Pair creation of bosons on a graph of six sites and six bonds

The a are boson annihilation operators. Enclose the lowest eigenvalue E₀ of
  (a) H = 10a₁†a₁ + 10a₂†a₂ + 10a₃†a₃ + 10a₄†a₄ + 9a₅†a₅ + 10a₆†a₆ + (a₁a₂ − 2a₂a₃ + a₃a₄ + 3a₃a₅ + a₄a₅ + a₅a₆ + h.c.)
  (b) H = 7a₁†a₁ + 7a₂†a₂ + 7a₃†a₃ + 7a₄†a₄ + 7a₅†a₅ + 7a₆†a₆ + (a₁a₂ + a₂a₃ + a₃a₄ + a₃a₅ + a₄a₅ + a₅a₆ + h.c.)
  (c) H = 11a₁†a₁ + 11a₂†a₂ + 12a₃†a₃ + 12a₄†a₄ + 12a₅†a₅ + 11a₆†a₆ + (4a₁a₂ + 4a₂a₃ + 4a₃a₄ + 3a₃a₅ + 3a₄a₅ + 4a₅a₆ + h.c.)

Bounds are rounded outwards (lower ones down, upper ones up). Percentages come from the rounded numbers as printed.

(a) Write |A|² for A†A, and share each pair term between the squares of its two sites:
  |18a₁ + a₂†|² = 1 + 324a₁†a₁ + a₂†a₂ + (18a₁a₂ + h.c.)
  |a₁† + 18a₂ − 2a₃†|² = 5 + a₁†a₁ + 324a₂†a₂ + 4a₃†a₃ + (18a₁a₂ − 2a₃†a₁ − 36a₂a₃ + h.c.)
  |−2a₂† + 18a₃ + a₄† + 3a₅†|² = 14 + 4a₂†a₂ + 324a₃†a₃ + a₄†a₄ + 9a₅†a₅ − (36a₂a₃ + 2a₄†a₂ + 6a₅†a₂ − 18a₃a₄ − 54a₃a₅ − 3a₅†a₄ + h.c.)
  |a₃† + 18a₄ + a₅†|² = 2 + a₃†a₃ + 324a₄†a₄ + a₅†a₅ + (18a₃a₄ + a₅†a₃ + 18a₄a₅ + h.c.)
  |3a₃† + a₄† + 16a₅ + a₆†|² = 11 + 9a₃†a₃ + a₄†a₄ + 256a₅†a₅ + a₆†a₆ + (3a₄†a₃ + 48a₃a₅ + 3a₆†a₃ + 16a₄a₅ + a₆†a₄ + 16a₅a₆ + h.c.)
  |a₅† + 18a₆|² = 1 + a₅†a₅ + 324a₆†a₆ + (18a₅a₆ + h.c.)
Subtracting these from H with weights 1/36, 1/36, 1/36, 1/36, 1/32, 1/36 leaves R, where
  288R = −283 + 280a₁†a₁ + 248a₂†a₂ + 167a₃†a₃ + 271a₄†a₄ + 200a₅†a₅ + 279a₆†a₆ + (16a₃†a₁ + 16a₄†a₂ + 48a₅†a₂ − 27a₄†a₃ − 8a₅†a₃ − 27a₆†a₃ − 24a₅†a₄ − 9a₆†a₄ + h.c.).
Its quadratic part is diagonally dominant, hence nonnegative, so E₀ ≥ −283/288 ≥ −0.9827.

For an upper bound, take (16 − a₁†a₂† + 2a₂†a₃† − a₃†a₄† − 2a₃†a₅† − a₄†a₅† − a₅†a₆†)|0⟩. With amplitudes v₀ and vᵢⱼ, pair couplings g and frequencies ω, the energy is 2v₀Σ gᵢⱼvᵢⱼ + Σ (ωᵢ + ωⱼ)vᵢⱼ² over the squared norm. So ⟨H⟩ = [32·(−14) + 20 + 20·4 + 20 + 19·4 + 19 + 19]/268 = −107/134 ≤ −0.7985.

Hence −0.9827 ≤ E₀ ≤ −0.7985, a gap of 23% of the trial energy's depth below the vacuum (at 0). Numerically (uncertified) E₀ ≈ −0.9165, so the upper bound has 64% of the slack.

(b) Take
  |12a₁ + a₂†|² = 1 + 144a₁†a₁ + a₂†a₂ + (12a₁a₂ + h.c.)
  |a₁† + 12a₂ + a₃†|² = 2 + a₁†a₁ + 144a₂†a₂ + a₃†a₃ + (12a₁a₂ + a₃†a₁ + 12a₂a₃ + h.c.)
  |a₂† + 12a₃ + a₄† + a₅†|² = 3 + a₂†a₂ + 144a₃†a₃ + a₄†a₄ + a₅†a₅ + (12a₂a₃ + a₄†a₂ + a₅†a₂ + 12a₃a₄ + 12a₃a₅ + a₅†a₄ + h.c.)
  |a₃† + 12a₄ + a₅†|² = 2 + a₃†a₃ + 144a₄†a₄ + a₅†a₅ + (12a₃a₄ + a₅†a₃ + 12a₄a₅ + h.c.)
  |a₃† + a₄† + 12a₅ + a₆†|² = 3 + a₃†a₃ + a₄†a₄ + 144a₅†a₅ + a₆†a₆ + (a₄†a₃ + 12a₃a₅ + a₆†a₃ + 12a₄a₅ + a₆†a₄ + 12a₅a₆ + h.c.)
  |a₅† + 12a₆|² = 1 + a₅†a₅ + 144a₆†a₆ + (12a₅a₆ + h.c.)
Subtracting these from H with weights 1/24, 1/24, 1/24, 1/24, 1/24, 1/24 leaves R, where
  24R = −12 + 23a₁†a₁ + 22a₂†a₂ + 21a₃†a₃ + 22a₄†a₄ + 21a₅†a₅ + 23a₆†a₆ − (a₃†a₁ + a₄†a₂ + a₅†a₂ + a₄†a₃ + a₅†a₃ + a₆†a₃ + a₅†a₄ + a₆†a₄ + h.c.).
Its quadratic part is diagonally dominant, hence nonnegative, so E₀ ≥ −1/2 = −0.5.

For an upper bound, take (14 − a₁†a₂† − a₂†a₃† − a₃†a₄† − a₃†a₅† − a₄†a₅† − a₅†a₆†)|0⟩. So ⟨H⟩ = [28·(−6) + 14 + 14 + 14 + 14 + 14 + 14]/202 = −42/101 ≤ −0.4158.

Hence −0.5 ≤ E₀ ≤ −0.4158, a gap of 20% of the trial energy's depth below the vacuum (at 0). Numerically E₀ ≈ −0.4370, so the lower bound has 75% of the slack.

(c) Take
  |5a₁ + a₂†|² = 1 + 25a₁†a₁ + a₂†a₂ + (5a₁a₂ + h.c.)
  |2a₁† + 9a₂ + 2a₃†|² = 8 + 4a₁†a₁ + 81a₂†a₂ + 4a₃†a₃ + (18a₁a₂ + 4a₃†a₁ + 18a₂a₃ + h.c.)
  |4a₂† + 20a₃ + 4a₄† + 3a₅†|² = 41 + 16a₂†a₂ + 400a₃†a₃ + 16a₄†a₄ + 9a₅†a₅ + (80a₂a₃ + 16a₄†a₂ + 12a₅†a₂ + 80a₃a₄ + 60a₃a₅ + 12a₅†a₄ + h.c.)
  |4a₃† + 20a₄ + 3a₅†|² = 25 + 16a₃†a₃ + 400a₄†a₄ + 9a₅†a₅ + (80a₃a₄ + 12a₅†a₃ + 60a₄a₅ + h.c.)
  |3a₃† + 3a₄† + 20a₅ + 4a₆†|² = 34 + 9a₃†a₃ + 9a₄†a₄ + 400a₅†a₅ + 16a₆†a₆ + (9a₄†a₃ + 60a₃a₅ + 12a₆†a₃ + 60a₄a₅ + 12a₆†a₄ + 80a₅a₆ + h.c.)
  |a₅† + 5a₆|² = 1 + a₅†a₅ + 25a₆†a₆ + (5a₅a₆ + h.c.)
Subtracting these from H with weights 2/5, 1/9, 1/40, 1/40, 1/40, 2/5 leaves R, where
  360R = −1508 + 200a₁†a₁ + 432a₂†a₂ + 335a₃†a₃ + 495a₄†a₄ + 414a₅†a₅ + 216a₆†a₆ − (160a₃†a₁ + 144a₄†a₂ + 108a₅†a₂ + 81a₄†a₃ + 108a₅†a₃ + 108a₆†a₃ + 108a₅†a₄ + 108a₆†a₄ + h.c.).
The quadratic part of 360R is 8|5a₁ − 4a₃|² + 54|−a₃ − a₄ + 2a₆|² + 3|12a₂ − 4a₄ − 3a₅|² + (9/17)|17a₃ − 15a₄ − 12a₅|² + (3/1649)|388a₄ − 339a₅|² + (9864/97)|a₅|², so E₀ ≥ −377/90 ≥ −4.1889.

For an upper bound, take (12 − 2a₁†a₂† − 2a₂†a₃† − 2a₃†a₄† − a₃†a₅† − a₄†a₅† − 2a₅†a₆†)|0⟩. So ⟨H⟩ = [24·(−38) + 22·4 + 23·4 + 24·4 + 24 + 24 + 23·4]/162 = −248/81 ≤ −3.0617.

Hence −4.1889 ≤ E₀ ≤ −3.0617, a gap of 37% of the trial energy's depth below the vacuum (at 0). Numerically E₀ ≈ −3.9224, so the upper bound has 76% of the slack.